Contact wells on a line

(a) A particle on the line has H = −d²/dx² − Σgᵢδ(x − xᵢ) (ħ²/2m = 1), with g = (1/2, 3/2) at the points 0, 2. Enclose the lowest energy E₀.
(b) As in (a), with g = (3/2, 3/2).
(c) As in (a), with g = (3, 3/2).

Bounds are rounded outwards (lower ones down, upper ones up). Gaps and percentages come from the rounded numbers as printed.

(a) At fixed values v on the wells, the least ∫(ψ′² + κ²ψ²) is κv·Mv. A stretch of length L adds coth κL to M's diagonal at both ends and −1/sinh κL between them, and a half-line adds 1. So E₀ ≥ −κ² exactly when κM − diag g ≥ 0, and as no off-diagonal entry is positive it is enough that κ(Mv)ᵢ ≥ gᵢvᵢ for one positive v. Rational e^κ makes M rational.

κ = ln(11/5) gives (coth, 1/sinh) = (7633/7008, 3025/7008) for L = 2. With v = (1, 3),
  (2783/3504) ln(11/5) ≥ 1/2, as (Mv)₁ = 14641/7008 − 3025/2336 = 2783/3504
  (20449/3504) ln(11/5) ≥ 9/2, as (Mv)₂ = −3025/7008 + 14641/2336 = 20449/3504
so E₀ ≥ −ln²(11/5) > −0.622.

κ = ln 2 gives (coth, 1/sinh) = (17/15, 8/15) for L = 2. Then v = (0, 1) has Mv = (−8/15, 32/15), and κv·Mv = (32/15) ln 2 < 3/2 = Σgv². So E₀ ≤ −ln²2 < −0.480.

So −0.622 ≤ E₀ ≤ −0.480, a gap of 24% of |E₀|. Numerically (uncertified) E₀ ≈ −0.5881. On the same scale the lower bound misses it by 5.8%, and the upper by 18%.

(b) κ = ln(5/2) gives (coth, 1/sinh) = (641/609, 200/609) for L = 2. With v = (1, 1),
  (50/29) ln(5/2) ≥ 3/2, as (Mv)₁ = 1250/609 − 200/609 = 50/29
  (50/29) ln(5/2) ≥ 3/2, as (Mv)₂ = −200/609 + 1250/609 = 50/29
so E₀ ≥ −ln²(5/2) > −0.840.

κ = ln(7/3) gives (coth, 1/sinh) = (1241/1160, 441/1160) for L = 2. Then v = (1, 1) has Mv = (49/29, 49/29), and κv·Mv = (49/29 + 49/29) ln(7/3) < 3/2 + 3/2 = Σgv². So E₀ ≤ −ln²(7/3) < −0.717.

So −0.840 ≤ E₀ ≤ −0.717, a gap of 16% of |E₀|. Numerically (uncertified) E₀ ≈ −0.7730. On the same scale the lower bound misses it by 8.7%, and the upper by 7.2%.

(c) κ = ln(9/2) gives (coth, 1/sinh) = (6577/6545, 648/6545) for L = 2. With v = (10, 1),
  (130572/6545) ln(9/2) ≥ 30, as (Mv)₁ = 26244/1309 − 648/6545 = 130572/6545
  (6642/6545) ln(9/2) ≥ 3/2, as (Mv)₂ = −1296/1309 + 13122/6545 = 6642/6545
so E₀ ≥ −ln²(9/2) > −2.2623.

κ = ln 4 gives (coth, 1/sinh) = (257/255, 32/255) for L = 2. Then v = (1, 0) has Mv = (512/255, −32/255), and κv·Mv = (512/255) ln 4 < 3 = Σgv². So E₀ ≤ −ln²4 < −1.9218.

So −2.2623 ≤ E₀ ≤ −1.9218, a gap of 15% of |E₀|. Numerically (uncertified) E₀ ≈ −2.26095. On the same scale the lower bound misses it by 0.060%, and the upper by 15%.